Density-matrix bounds for HBB as B1–B2–H bends, (3e, 5o)

The model geometry is Cs, with these bond lengths in Å: B1–B2 1.65; B2–H 1.20. Angle: H–B2–B1 146°. From there the angle B1–B2–H is set to θ = 105°, 120°, 135°, 150°, 165° and 180°. At each point H is the Coulomb Hamiltonian of 3 electrons in the 5 natural orbitals of a ²A″ CASSCF/cc-pVDZ solution, with 4 inner orbitals (4 a′) kept full. This finite model is defined by its integrals in double precision, and its lower bounds say nothing about the continuum.

Orbitals at 150° (Cs labels; main atomic weights):
1 (a′): on B1; B1 2s 48%, B1 2p 36%
2 (a″): π(B1–B2); B2 2p 56%, B1 2p 43%
3 (a′): in-plane π(B1–B2); B1 2p 60%, B2 2p 32%
4 (a″): π*(B1–B2); B1 2p 55%, B2 2p 40%
5 (a′): in-plane π*(B1–B2); B1 2p 53%, B2 2p 34%

E(θ) is H's lowest doublet eigenvalue, in millihartree (mEh) from −49.717 hartree. The correlation energy will mean its depth below Φ, the high-spin determinant of these orbitals with most weight in that state. How do the lower bounds hold up along this path, and what do they prove about its shape?

Energy bounds are rounded outwards (lower ones down, upper ones up). The gaps and percentages that follow come from the printed numbers, and are rounded up where marked ≤.

⟨H⟩ is linear in the one- and two-electron density matrices (the moments), so its minimum under conditions that every state obeys is a lower bound, here certified in interval arithmetic. The minimizing moments are called the optimum. With annihilators a, occupations n = a†a and their total N, ⟨B†B⟩ ≥ 0 for any linear combination B of monomials aa (D), a†a† (Q) or a†a (G). For aaa (T1) or a†aa (T2), the three-electron terms cancel in ⟨B†B + BB†⟩ ≥ 0. With S_z = S = 1/2, the sum rules are ⟨X(N↑ − 2)⟩ = ⟨X(N↓ − 1)⟩ = ⟨XS₊⟩ = 0 for X = 1 or a†a.

Full CI gives the trial state Ψ (²A″), which is numerically exact, so the gaps below are the lower bounds' own slack.
θ | natural occupations | weight of Φ | correlation energy | E ≤
105° | 1.69 0.97 0.29 0.04 0.02 | 0.82 | 81.2 | −46.446
120° | 1.71 0.96 0.26 0.05 0.02 | 0.83 | 75.5 | −52.399
135° | 1.73 0.96 0.21 0.06 0.03 | 0.85 | 67.3 | −55.062
150° | 1.79 0.97 0.14 0.06 0.04 | 0.88 | 54.9 | −55.052
165° | 1.85 1.00 0.09 0.04 0.01 | 0.92 | 44.6 | −56.504
180° | 1.85 1.00 0.09 0.04 0.01 | 0.92 | 44.3 | −57.402

Lower bounds, with each gap as a share of the correlation energy:
θ | DQ | DQG | DQG+T1 | DQG+T1+T2
105° | −116.9 (87%) | −48.66 (2.7%) | −47.269 (1.0%) | −46.447 (≤ 0.0013%)
120° | −118.2 (87%) | −54.48 (2.8%) | −53.372 (1.3%) | −52.400 (≤ 0.0014%)
135° | −114.2 (88%) | −56.938 (2.8%) | −56.125 (1.6%) | −55.063 (≤ 0.0015%)
150° | −101.7 (85%) | −56.449 (2.5%) | −55.920 (1.6%) | −55.053 (≤ 0.0019%)
165° | −73.70 (39%) | −56.576 (0.16%) | −56.571 (0.15%) | −56.505 (≤ 0.0023%)
180° | −71.07 (31%) | −57.435 (0.074%) | −57.433 (0.070%) | −57.403 (≤ 0.0023%)
mean seconds | 0.03 | 0.06 | 0.1 | 0.4

Next is the DQG optimum, uncertified. An eigenvalue is the least value of a condition's mean square over B with coefficients of norm 1 (– if above −10⁻⁵).
θ | DQG gap | largest difference from Ψ's occupations | T1 eigenvalue | T2 eigenvalue | gap closed by T1
105° | 2.214 | 0.015 | −0.011 | −0.013 | 63%
120° | 2.081 | 0.016 | −0.010 | −0.012 | 53%
135° | 1.876 | 0.016 | −0.010 | −0.013 | 43%
150° | 1.397 | 0.018 | −0.0070 | −0.012 | 38%
165° | 0.072 | 0.0009 | −0.00012 | −0.00067 | 6.9%
180° | 0.033 | 0.0005 | −0.00003 | −0.00036 | 6.1%

At 105°, where the DQG gap is largest in mEh, Ψ has the leading weights |21000⟩ 0.823, |01200⟩ 0.120, |10110⟩ 0.029 (digits are occupations of that point's natural orbitals, in order). The DQG optimum violates T2, for example on orbitals 1 [nonbonding], 2 [π(B1–B2)], 3 [mixed] and 4 [π*(B1–B2)]. Take B₁ = a†₁↓a₄↑a₃↑, B₂ = a†₃↓a₃↑a₂↑ and B₃ = a†₁↓a₂↑a₁↑ (braces are anticommutators).
rounded mean of | Ψ | DQG
{B₁†, B₁} = (1−n₁↓)n₃↑n₄↑ + n₁↓(1−n₃↑)(1−n₄↑) = n₁↓ − n₁↓n₃↑ − n₁↓n₄↑ + n₃↑n₄↑ | 0.8262 | 0.8261
{B₂†, B₂} = n₂↑n₃↑(1−n₃↓) + (1−n₂↑)(1−n₃↑)n₃↓ | 0.0205 | 0.0258
{B₃†, B₃} = n₁↑(1−n₁↓)n₂↑ + (1−n₁↑)n₁↓(1−n₂↑) | 0.0072 | 0.0057
{B₁†, B₂} = [n₃↑ + (1−n₃↑)]a†₃↓a†₄↑a₂↑a₁↓ = a†₃↓a†₄↑a₂↑a₁↓ | −0.1264 | −0.1493
{B₁†, B₃} = [(1−n₁↓) + n₁↓]a†₃↑a†₄↑a₂↑a₁↑ = a†₃↑a†₄↑a₂↑a₁↑ | −0.0524 | −0.0742
{B₂†, B₃} = −[n₂↑ + (1−n₂↑)]a†₁↓a†₃↑a₃↓a₁↑ = −a†₁↓a†₃↑a₃↓a₁↑ | 0.0069 | 0.0083
For B = B₁ + 3B₂ + 3B₃, the last column gives ⟨B†B + BB†⟩ = 0.8261 + 9×0.0258 + 9×0.0057 − 6×0.1493 − 6×0.0742 + 18×0.0083 = −0.0820, against 0.1269 in Ψ. Alone, this 3×3 block gives E ≥ −48.392, closing 12% of the gap.

That optimum also violates T1, for example on orbitals 1 [nonbonding], 2 [π(B1–B2)], 3 [mixed] and 4 [π*(B1–B2)]. Take B₁ = a₄↑a₃↓a₃↑, B₂ = a₄↑a₃↓a₁↑ and B₃ = a₃↓a₂↑a₁↑.
rounded mean of | Ψ | DQG
{B₁†, B₁} = n₃↑n₃↓n₄↑ + (1−n₃↑)(1−n₃↓)(1−n₄↑) = 1 − n₃↑ − n₃↓ − n₄↑ + n₃↑n₃↓ + n₃↑n₄↑ + n₃↓n₄↑ | 0.8319 | 0.8315
{B₂†, B₂} = n₁↑n₃↓n₄↑ + (1−n₁↑)(1−n₃↓)(1−n₄↑) | 0.0260 | 0.0317
{B₃†, B₃} = n₁↑n₂↑n₃↓ + (1−n₁↑)(1−n₂↑)(1−n₃↓) | 0.0084 | 0.0087
{B₁†, B₂} = [n₃↓n₄↑ − (1−n₃↓)(1−n₄↑)]a†₃↑a₁↑ = −(1 − n₃↓ − n₄↑)a†₃↑a₁↑ | −0.0184 | −0.0131
{B₁†, B₃} = −[n₃↓ + (1−n₃↓)]a†₃↑a†₄↑a₂↑a₁↑ = −a†₃↑a†₄↑a₂↑a₁↑ | 0.0524 | 0.0742
{B₂†, B₃} = −[n₁↑n₃↓ − (1−n₁↑)(1−n₃↓)]a†₄↑a₂↑ = (1 − n₁↑ − n₃↓)a†₄↑a₂↑ | −0.0113 | −0.0146
For B = B₁ − 3B₂ − 9B₃, the last column gives ⟨B†B + BB†⟩ = 0.8315 + 9×0.0317 + 81×0.0087 + 6×0.0131 − 18×0.0742 − 54×0.0146 = −0.2239, against 0.3033 in Ψ. Alone, this 3×3 block gives E ≥ −48.63, closing 1.4% of the gap.

At 150°, Ψ has the leading weights |21000⟩ 0.881, |01200⟩ 0.059, |10110⟩ 0.017. The DQG optimum violates T2, for example on orbitals 2 [π(B1–B2)] and 4 [π*(B1–B2)]. Take B₁ = a†₂↓a₄↑a₂↑ and B₂ = a†₄↓a₄↑a₂↑.
rounded mean of | Ψ | DQG
{B₁†, B₁} = n₂↑(1−n₂↓)n₄↑ + (1−n₂↑)n₂↓(1−n₄↑) = n₂↓ − n₂↑n₂↓ + n₂↑n₄↑ − n₂↓n₄↑ | 0.010 | 0.002
{B₂†, B₂} = n₂↑n₄↑(1−n₄↓) + (1−n₂↑)(1−n₄↑)n₄↓ | 0.008 | 0.000
{B₁†, B₂} = −[n₂↑n₄↑ − (1−n₂↑)(1−n₄↑)]a†₄↓a₂↓ = (1 − n₂↑ − n₄↑)a†₄↓a₂↓ | −0.007 | −0.007
In the last column B₂ has a mean square of about zero, which by Cauchy–Schwarz leaves no room for such a cross term. For B = B₁ + B₂, ⟨B†B + BB†⟩ = 0.002 + 0.000 − 2×0.007 = −0.012, against 0.004 in Ψ. Alone, this 2×2 block gives E ≥ −56.324, closing 8.9% of the gap.

That optimum also violates T1, for example on orbitals 1 [on B1], 2 [π(B1–B2)] and 4 [π*(B1–B2)]. For B = a₄↑a₂↑a₁↓, {B†, B} = n₁↓n₂↑n₄↑ + (1−n₁↓)(1−n₂↑)(1−n₄↑) = 1 − n₁↓ − n₂↑ − n₄↑ + n₁↓n₂↑ + n₁↓n₄↑ + n₂↑n₄↑ has the mean 0.0029 in Ψ, but −0.0007 in that optimum. Alone, this inequality gains next to nothing.

At 180°, Ψ has the leading weights |21000⟩ 0.923, |01200⟩ 0.046, |01020⟩ 0.018. The DQG optimum violates T2, for example on orbitals 1 [on B1], 2 [π(B1–B2)], 4 [π*(B1–B2)] and 5 [outer]. Take B₁ = a†₁↓a₅↑a₄↑ and B₂ = a†₅↓a₅↑a₂↑.
rounded mean of | Ψ | DQG
{B₁†, B₁} = (1−n₁↓)n₄↑n₅↑ + n₁↓(1−n₄↑)(1−n₅↑) = n₁↓ − n₁↓n₄↑ − n₁↓n₅↑ + n₄↑n₅↑ | 0.92336 | 0.92291
{B₂†, B₂} = n₂↑n₅↑(1−n₅↓) + (1−n₂↑)(1−n₅↑)n₅↓ | 0.00090 | 0.00070
{B₁†, B₂} = [n₅↑ + (1−n₅↑)]a†₄↑a†₅↓a₂↑a₁↓ = a†₄↑a†₅↓a₂↑a₁↓ | 0.02871 | 0.02913
In the last column the cross term's size exceeds the Cauchy–Schwarz limit √(0.92291×0.00070) = 0.02542. For B = B₁ − 25B₂, ⟨B†B + BB†⟩ = 0.92291 + 625×0.00070 − 50×0.02913 = −0.09609, against 0.05036 in Ψ. Alone, this 2×2 block gives E ≥ −57.421, closing 42% of the gap.

One point's lower bound and another's upper bound enclose E(105°) − E(180°), which the trial energies put at 10.956.
conditions | at least | at most | width over that
DQG | −48.66 − (−57.402) = 8.742 | −46.446 − (−57.435) = 10.989 | 21%
DQG+T1 | −47.269 − (−57.402) = 10.133 | −46.446 − (−57.433) = 10.987 | 7.8%
DQG+T1+T2 | −46.447 − (−57.402) = 10.955 | −46.446 − (−57.403) = 10.957 | 0.018%
DQG proves that 180° is the lowest of these points in this orbital space, whereas DQ cannot rule out 105°, 120°, 135°, 150° or 165°. That order need not hold for the real molecule.